Stability against breakup of charges (−1, −1, +4, −1) of masses (5, 5, 1, 1)

Four point charges move in continuous three-dimensional space, with H = Σ pᵢ²/2mᵢ + Σᵢ<ⱼ qᵢqⱼ/rᵢⱼ and ħ = 1. Particles 1 to 4 have charges −1, −1, +4, −1 and masses 5, 5, 1, 1. E is the bottom of the spectrum, at zero total momentum, with identical particles symmetric in space. Labels such as 13 name groups of particles. Is there a bound state, and by how much?

All bounds are rounded outwards (lower ones down, upper ones up). Percentages come from the printed numbers and, except the first trial function's, are rounded down.

By the HVZ theorem the continuum starts at the lowest breakup into two fragments. A trial energy proves binding only against lower bounds on those. A fragment with no attraction counts as 0, and a pair with attraction −g/r and ν = 1/mᵢ + 1/mⱼ has −g²/(2ν). Triples are bounded below by a verified local energy (Barta) or by their pairs. Upper bounds come from Gaussians or from their own breakups. Rounded outwards:
13, 23: g = 4, ν = 1.2, energy [−6.6667, −6.6666]
34: g = 4, ν = 2, energy −4
123: [−13.1737, −13.1542], at least 97% below its pair 13
134, 234: [−9.8618, −9.8455], at least 47% below its pair 13

The breakups, up to symmetry, are:
fragments | their charges | energy
123 + 4 | +2, −1 | [−13.1737, −13.1542]
134 + 2 | +2, −1 | [−9.8618, −9.8455]
13 + 24 | +3, −2 | [−6.6667, −6.6666]
12 + 34 | −2, +3 | −4
124 + 3 | −3, +4 | 0
The lowest is 123 + 4. If the lowest breakup has oppositely charged fragments, their 1/r tail binds them. Here every breakup is of that type. So the system is bound whatever a trial function gives.

A first trial function is exp(−Σ aᵢⱼrᵢⱼ²), with a₁₃ = a₂₃ = 2.5, a₃₄ = 0.41 and the rest zero. Its kinetic energy is (3/2)Σaν ≈ (3/2)(2 × 2.5 × 1.2 + 0.41 × 2) ≈ 10.23. Each ⟨1/r⟩ is √(8/(πΩ)), where Ω is the pair's resistance in a network of conductances aᵢⱼ: Ω₁₂ = 0.8000, Ω₁₃ = Ω₂₃ = 0.4000, Ω₁₄ = Ω₂₄ = 2.839, Ω₃₄ = 2.439. The potential energy is 1.784 − 8 × 2.523 + 2 × 0.9471 − 4 × 1.022 ≈ −20.59. The total, about −10.36, is 21% short of −13.1737.

Sums of such Gaussians, symmetrized and with every aᵢⱼ locally optimized as a random search adds terms, under a growing cap on their widths, give in ball arithmetic the upper bounds U. Margins are relative, and rounded down.
Gaussians | U | margin below −13.1737 | below −13.1542 (no proof) | seconds
1 | −13.18 | 0.0478% | 0.196% | 0.01
3 | −14.52 | 10.2% | 10.3% | 0.05
8 | −14.83 | 12.5% | 12.7% | 0.2
20 | −14.9033 | 13.1% | 13.2% | 0.8
60 | −14.9136 | 13.2% | 13.3% | 2.3
200 | −14.9141 | 13.2% | 13.3% | 12

U first passes −13.1737 with one Gaussian. The system is bound, by at least 1.74. A separate splitting of H into triples gives E ≥ −15.244, so the binding energy is at most 2.09.

In the last trial state (⟨1/r⟩ is rounded so as to raise the energy, and ⟨r⟩ is uncertified):
pairs | qᵢqⱼ | ⟨1/r⟩ | ⟨r⟩ | ⟨r⟩ of the pair alone
12 | +1 | 2.8992 | 0.445 | –
13, 23 | −4 | 3.6326 | 0.402 | 0.450
14, 24 | +1 | 1.4900 | 0.925 | –
34 | −4 | 1.6615 | 0.900 | 0.750